A ladder of bounds on the lowest ¹Σ⁺, ³Σ⁺ and ³Π levels of LiHeH₂⁵⁺ (line, R = 2.5 bohr)

Two electrons move in the continuum around fixed nuclei: Li, H(1), H(2) and He lie on a line in that order, with spacing R, where R = 2.5. In atomic units Ĥ = h₁ + h₂ + 1/r₁₂, with h = −∇²/2 − 3/r_Li − 1/r_H(1) − 1/r_H(2) − 2/r_He. Energies omit the nuclear repulsion, 1/2.5 + 2/2.5 + 3/2.5 + 2/5 + 3/5 + 6/7.5 = 4.2. The point group is C∞v, of whose rotations about the z axis only multiples of 45° are used to sort the states. In each of the sectors ¹Σ⁺ (totally symmetric), ³Σ⁺ and ³Π (transforming like x), the levels are E₀ ≤ E₁ ≤ …, with each multiplet counted once. Enclose E₀.

Bounds are rounded outwards (lower ones and ρ down, upper ones up). Percentage gaps come from the printed numbers.

The simplest bound unites the centres. With the hydrogen-like g_A = −∇²/2 − 7/r_A, h = (3/7)g_Li + (1/7)g_H(1) + (1/7)g_H(2) + (2/7)g_He, so dropping the repulsion and filling each g's shells gives at least −49 for singlets (1s²) and −30.625 for triplets (1s 2s). The states of h below −0.97 are counted by the eigenvalues above 1 of its Birman–Schwinger kernel. Expanding that in 2024 Sturmians, with a bound on the rest, shows that eigenvalue number 29 is at most 0.985, so there are only 28: 12×σ + 6×π + 2×δ. Gaussian orbitals |i⟩ approximate those, and 5×σ + π more allow for correlation. Bounds on their residuals prove h ≥ Σ eᵢ|i⟩⟨i| − 0.97(1 − P), where P projects on all 35. These are the main ones used below, with their radius about the centre of charge, their mean inverse distance from each kind of centre (which shows where they sit) and their e:

orbital | √⟨r²⟩ | ⟨1/r_Li⟩ | ⟨1/r_H(1)⟩ | ⟨1/r_H(2)⟩ | ⟨1/r_He⟩ | e
1σ | 3.25 | 3.01 | 0.40 | 0.20 | 0.13 | −5.384
2σ | 4.28 | 0.14 | 0.20 | 0.42 | 1.97 | −3.016
3σ | 1.82 | 0.50 | 1.04 | 0.41 | 0.20 | −2.519
4σ | 2.38 | 0.30 | 0.44 | 1.03 | 0.41 | −2.200
1π | 3.3 | 0.74 | 0.41 | 0.21 | 0.14 | −1.980
5σ | 4.3 | 0.78 | 0.31 | 0.18 | 0.12 | −1.820
2π | 3.1 | 0.27 | 0.39 | 0.43 | 0.30 | −1.595
3π | 3.8 | 0.27 | 0.34 | 0.35 | 0.39 | −1.444
4π | 4.1 | 0.28 | 0.31 | 0.34 | 0.34 | −1.188

¹Σ⁺ has 17·18/2 (σ⊗σ) + 7·8/2 (π⊗π) + 2·3/2 (δ⊗δ) = 184 configurations. ³Σ⁺ has 17·16/2 (σ⊗σ) + 7·6/2 (π⊗π) + 2·1/2 (δ⊗δ) = 158 configurations. ³Π has 17·7 (σ⊗π) + 7·2 (π⊗δ) = 133 configurations. Without repulsion a configuration has its bare energy, the sum of its e. A state with an electron outside P is only known to lie above −5.384 − 0.97 = −6.354, a ceiling on every bound from these orbitals. Bazley's projection restores part of the repulsion: by Cauchy–Schwarz, 1/r₁₂ is at least the operator that is (Q r₁₂ Q)⁻¹ on a set Q of configurations and 0 elsewhere, so that replacement lowers every level.

Alone in Q, a configuration is lifted by 1/⟨r₁₂⟩, which is less than its true ⟨1/r₁₂⟩, while the others stay at their bare energies. The lowest few are:

sector | configuration | bare | ⟨r₁₂⟩ | bare + 1/⟨r₁₂⟩ | ⟨1/r₁₂⟩
¹Σ⁺ | (1σ)² | −5.384 − 5.384 = −10.768 | 0.7279 | −9.39 | 1.88
¹Σ⁺ | 1σ 2σ | −5.384 − 3.016 = −8.400 | 7.438 | −8.27 | 0.136
¹Σ⁺ | 1σ 3σ | −5.384 − 2.519 = −7.903 | 2.566 | −7.51 | 0.503
¹Σ⁺ | 1σ 4σ | −5.384 − 2.200 = −7.584 | 4.624 | −7.37 | 0.299
³Σ⁺ | 1σ 2σ | −5.384 − 3.016 = −8.400 | 7.438 | −8.27 | 0.136
³Σ⁺ | 1σ 3σ | −5.384 − 2.519 = −7.903 | 2.593 | −7.52 | 0.461
³Σ⁺ | 1σ 4σ | −5.384 − 2.200 = −7.584 | 4.637 | −7.37 | 0.277
³Σ⁺ | 1σ 5σ | −5.384 − 1.820 = −7.204 | 1.930 | −6.69 | 0.619
³Π | 1σ 1π | −5.384 − 1.980 = −7.364 | 1.819 | −6.81 | 0.670
³Π | 1σ 2π | −5.384 − 1.595 = −6.979 | 4.735 | −6.77 | 0.264
³Π | 1σ 3π | −5.384 − 1.444 = −6.828 | 5.332 | −6.64 | 0.265
³Π | 1σ 4π | −5.384 − 1.188 = −6.572 | 5.157 | −6.38 | 0.275

With Q made of all configurations of the lowest orbitals (51 s in all), each sector's first two levels are bounded as follows:

orbitals | size of Q in ¹Σ⁺ | E₀ ≥ | E₁ ≥ | size of Q in ³Σ⁺ | E₀ ≥ | E₁ ≥ | size of Q in ³Π | E₀ ≥ | E₁ ≥
1 | 1 | −9.395 | −8.400 | 0 | −8.400 | −7.903 | 0 | −7.364 | −6.979
2 | 3 | −9.395 | −8.266 | 1 | −8.266 | −7.903 | 0 | −7.364 | −6.979
3 | 6 | −9.389 | −8.266 | 3 | −8.266 | −7.584 | 0 | −7.364 | −6.979
4 | 10 | −9.386 | −8.266 | 6 | −8.266 | −7.526 | 0 | −7.364 | −6.979
7 | 16 | −9.358 | −8.266 | 10 | −8.266 | −7.525 | 5 | −6.979 | −6.828
12 | 27 | −9.350 | −8.266 | 18 | −8.266 | −7.523 | 18 | −6.833 | −6.751
17 | 52 | −9.347 | −8.265 | 39 | −8.265 | −7.522 | 30 | −6.833 | −6.751
28 | 102 | −9.336 | −8.265 | 82 | −8.265 | −7.521 | 84 | −6.827 | −6.747
32 | 136 | −9.298 | −8.265 | 113 | −8.265 | −7.520 | 112 | −6.821 | −6.742
35 | 184 | −9.197 | −8.265 | 158 | −8.265 | −7.518 | 133 | −6.820 | −6.740

For a normalized ψ of K symmetrized correlated Gaussians, λ = ⟨Ĥ⟩ is an upper bound and r = (Ĥ − λ)ψ is the residual. If λ < ρ ≤ E₁, then (Ĥ − E₀)(Ĥ − ρ) ≥ 0, which gives Temple's E₀ ≥ λ − ‖r‖²/(ρ − λ). Even with half its kinetic energy, h is certified to stay above −12.9. So with T the electrons' kinetic energy and any s > 0, Ĥ + c ≥ (T + s)/2 for c = 25.8 + s/2. Dividing the product by Ĥ + c discounts the residual's short wavelengths, and gives the weighted bound E₀ ≥ λ − μ(ρ + c)/(ρ − λ) for a certified μ ≥ 2⟨r|(T + s)⁻¹|r⟩. Both norms are rounded up far enough to cover the rounding of λ.

¹Σ⁺ has ρ = −8.265, s = 5 and c = 28.3:

K | λ | ‖r‖² | μ | Temple's bound | weighted bound | seconds
2 | −8.826 | 35.9 | 0.395 | −72.9 | −22.933 | 0.1
4 | −8.973 | 23.0 | 0.107 | −41.5 | −12.001 | 0.2
8 | −9.012 | 12.3 | 0.0156 | −25.5 | −9.431 | 0.4
16 | −9.0185 | 5.54 | 0.00211 | −16.38 | −9.0747 | 1.0
32 | −9.01942 | 2.10 | 0.000201 | −11.81 | −9.02476 | 2.1
64 | −9.019505 | 0.764 | 1.19×10⁻⁵ | −10.04 | −9.019821 | 5.7
128 | −9.0195094 | 0.388 | 1.20×10⁻⁶ | −9.534 | −9.0195413 | 14

In the last row ρ − λ = 0.7545094, so the weighted bound subtracts 1.20×10⁻⁶·20.035/0.7545094 ≤ 0.0000319.

³Σ⁺ has ρ = −7.518, s = 10 and c = 30.8:

K | λ | ‖r‖² | μ | Temple's bound | weighted bound | seconds
4 | −8.130 | 21.0 | 0.173 | −42.5 | −14.712 | 0.2
8 | −8.221 | 13.5 | 0.0396 | −27.5 | −9.533 | 0.4
16 | −8.242 | 7.02 | 0.00693 | −17.94 | −8.465 | 0.8
32 | −8.2452 | 2.99 | 0.000718 | −12.36 | −8.2682 | 1.8
64 | −8.24557 | 1.07 | 5.96×10⁻⁵ | −9.72 | −8.24748 | 4.1
128 | −8.245602 | 0.407 | 3.97×10⁻⁶ | −8.805 | −8.245730 | 13
256 | −8.2456034 | 0.261 | 4.97×10⁻⁷ | −8.605 | −8.2456194 | 46

In the last row ρ − λ = 0.7276034, so the weighted bound subtracts 4.97×10⁻⁷·23.282/0.7276034 ≤ 0.0000160.

³Π has ρ = −6.74, s = 10 and c = 30.8 (its Gaussians also reach ³Φ, which Bazley's bound puts above −6.354):

K | λ | ‖r‖² | μ | Temple's bound | weighted bound | seconds
4 | −6.703 | 16.5 | 0.0811 | no bound | no bound | 0.2
8 | −6.757 | 11.4 | 0.0327 | −677.4 | −53.038 | 0.4
16 | −6.785 | 8.13 | 0.0154 | −187.5 | −15.019 | 0.9
32 | −6.796 | 4.64 | 0.00370 | −89.7 | −8.386 | 2.0
64 | −6.797 | 1.87 | 0.000598 | −39.7 | −7.050 | 6.5
128 | −6.7982 | 1.03 | 0.000109 | −24.5 | −6.8433 | 18
256 | −6.7982 | 0.658 | 3.45×10⁻⁵ | −18.2 | −6.8125 | 62

In the last row ρ − λ = 0.0582, so the weighted bound subtracts 3.45×10⁻⁵·24.06/0.0582 ≤ 0.0143.

Here are the lower bounds together. In brackets is each one's gap to the best upper bound, relative to the ionization energy (the ion's ground energy, from a separate trial function, less this level's upper bound: −5.368 + 9.019 = 3.651 for ¹Σ⁺, −5.368 + 8.245 = 2.877 for ³Σ⁺, −5.368 + 6.798 = 1.430 for ³Π).

method | ¹Σ⁺ | ³Σ⁺ | ³Π
united centres | −49 (1095%) | −30.625 (778%) | −30.625 (1666%)
bare | −10.768 (48%) | −8.400 (5.4%) | −7.364 (40%)
Bazley, one configuration | −9.395 (10%) | −8.266 (0.71%) | −6.979 (13%)
Bazley, 35 orbitals | −9.197 (4.9%) | −8.265 (0.67%) | −6.820 (1.5%)
Temple | −9.534 (14%) | −8.605 (12%) | −18.2 (797%)
weighted | −9.0195413 (0.00087%) | −8.2456194 (0.00056%) | −6.8125 (1.0%)
E₀ ∈ | [−9.0195413, −9.0195094] | [−8.2456194, −8.2456034] | [−6.8125, −6.7982]

³Σ⁺ − ¹Σ⁺ is in [0.7738900, 0.7739379], and the first row whose bound on ³Σ⁺ proves that order is "bare". ³Π − ¹Σ⁺ is in [2.2070094, 2.2213413], and the first row whose bound on ³Π proves that order is "bare". Adding 4.2 for the centres puts ¹Σ⁺ above −4.820, at least 2.402 above separated ground-state Li⁺ + He²⁺ + H⁺ + H⁺ (at most −(3 − 5/16)² ≤ −7.222, by a screened 1s² trial function). Adding 4.2 for the centres puts ³Σ⁺ above −4.046, at least 2.454 above separated ground-state Li²⁺ + He⁺ + H⁺ + H⁺ (−9/2 − 2 = −6.5). The lowest triplet is ³Σ⁺, as the same methods give ³Π ≥ −6.8125, ³Δ ≥ −6.385 and at least −6.354 in every other sector. The last trial functions have these means, which are not bounds (Σ runs over the electrons, and equivalent centres are averaged):

state | kinetic energy | r₁₂ | 1/r₁₂ | Σ1/r_Li | Σ1/r_H(1) | Σ1/r_H(2) | Σ1/r_He
¹Σ⁺ | 7.259 | 0.866 | 1.563 | 5.365 | 0.809 | 0.402 | 0.268
³Σ⁺ | 6.456 | 7.45 | 0.135 | 3.133 | 0.606 | 0.620 | 2.105
³Π | 5.028 | 4.01 | 0.336 | 3.338 | 0.806 | 0.558 | 0.392